A sum of squares for a compass model on a pentagon

Each site has a spin ½ with Pauli matrices X, Y, Z, and a string is a product of these. Enclose the lowest eigenvalue E₀ of
  H = Z₁Z₂ + X₁X₅ + Y₂Y₃ + X₃X₄ + Z₄Z₅

Bounds are rounded outwards (lower ones down, upper ones up). Unless stated otherwise, percentages come from the rounded numbers as printed.

Giving each term its own lowest eigenvalue, E₀ ≥ −5. The aim is to write the energy as a constant plus squares A†A, whose means cannot be negative. In A†A, two strings with real coefficients leave a cross term only if they commute, and a relative factor i reverses that. Take
  A₁ = 3 + Z₁Z₂ + X₁X₅ + Y₂Y₃ + X₃X₄ + Z₄Z₅
    A₁² = 14 + 6Z₁Z₂ + 6X₁X₅ + 6Y₂Y₃ + 6X₃X₄ + 6Z₄Z₅ + 2Z₁Z₂X₃X₄ + 2Z₁Z₂Z₄Z₅ + 2X₁Y₂Y₃X₅ + 2X₁X₃X₄X₅ + 2Y₂Y₃Z₄Z₅
  A₂ = Z₁X₂Y₃ + Y₂Z₃X₄ + Y₁Z₂X₅ + X₃Y₄Z₅ − X₁Z₄Y₅
    A₂² = 5 − 2Z₁Z₂X₃X₄ − 2X₁Y₂Y₃X₅ − 2Y₂Y₃Z₄Z₅ − 2Z₁Z₂Z₄Z₅ − 2X₁X₃X₄X₅
Let W = A₁² + A₂², and compare it with the energy term by term:
operator | coefficient in W | in 6H
Z₁Z₂ | 6 | 6
X₁X₅ | 6 | 6
Y₂Y₃ | 6 | 6
X₃X₄ | 6 | 6
Z₄Z₅ | 6 | 6
Z₁Z₂X₃X₄ | 2 − 2 = 0 | 0
Z₁Z₂Z₄Z₅ | 2 − 2 = 0 | 0
X₁Y₂Y₃X₅ | 2 − 2 = 0 | 0
X₁X₃X₄X₅ | 2 − 2 = 0 | 0
Y₂Y₃Z₄Z₅ | 2 − 2 = 0 | 0
1 | 14 + 5 = 19 | 0
So 6H = W − 19. As ⟨W⟩ ≥ 0, E₀ ≥ −19/6 ≥ −3.1667.

For an upper bound, take these blocks side by side (unnormalized, with Z = 1 on ↑):
  3|↑↓⟩ − |↓↑⟩ on sites 1 and 5, with ⟨Z₁⟩ = 4/5, ⟨Z₅⟩ = −4/5, ⟨X₁X₅⟩ = −3/5
  2|↑↑↑⟩ − 2|↓↑↓⟩ + 5|↓↓↑⟩ on sites 2, 3 and 4, with ⟨Z₂⟩ = −25/33, ⟨Z₄⟩ = 25/33, ⟨Y₂Y₃⟩ = ⟨X₃X₄⟩ = −20/33
A term's mean is the product of its parts' means in the blocks. This gives ⟨H⟩ = (4/5)·(−25/33) − 3/5 − 20/33 − 20/33 + (25/33)·(−4/5) = −499/165 ≤ −3.0242.

Hence −3.1667 ≤ E₀ ≤ −3.0242, a gap of 4.7% of the trial energy's depth below the spectrum's mean (at 0). Numerically (uncertified) E₀ ≈ −3.0777, so the lower bound has 62% of the slack. Of the unrounded lower bound's slack in the ground state, in shares rounded to add up, the squares in turn hold 1%, 99%.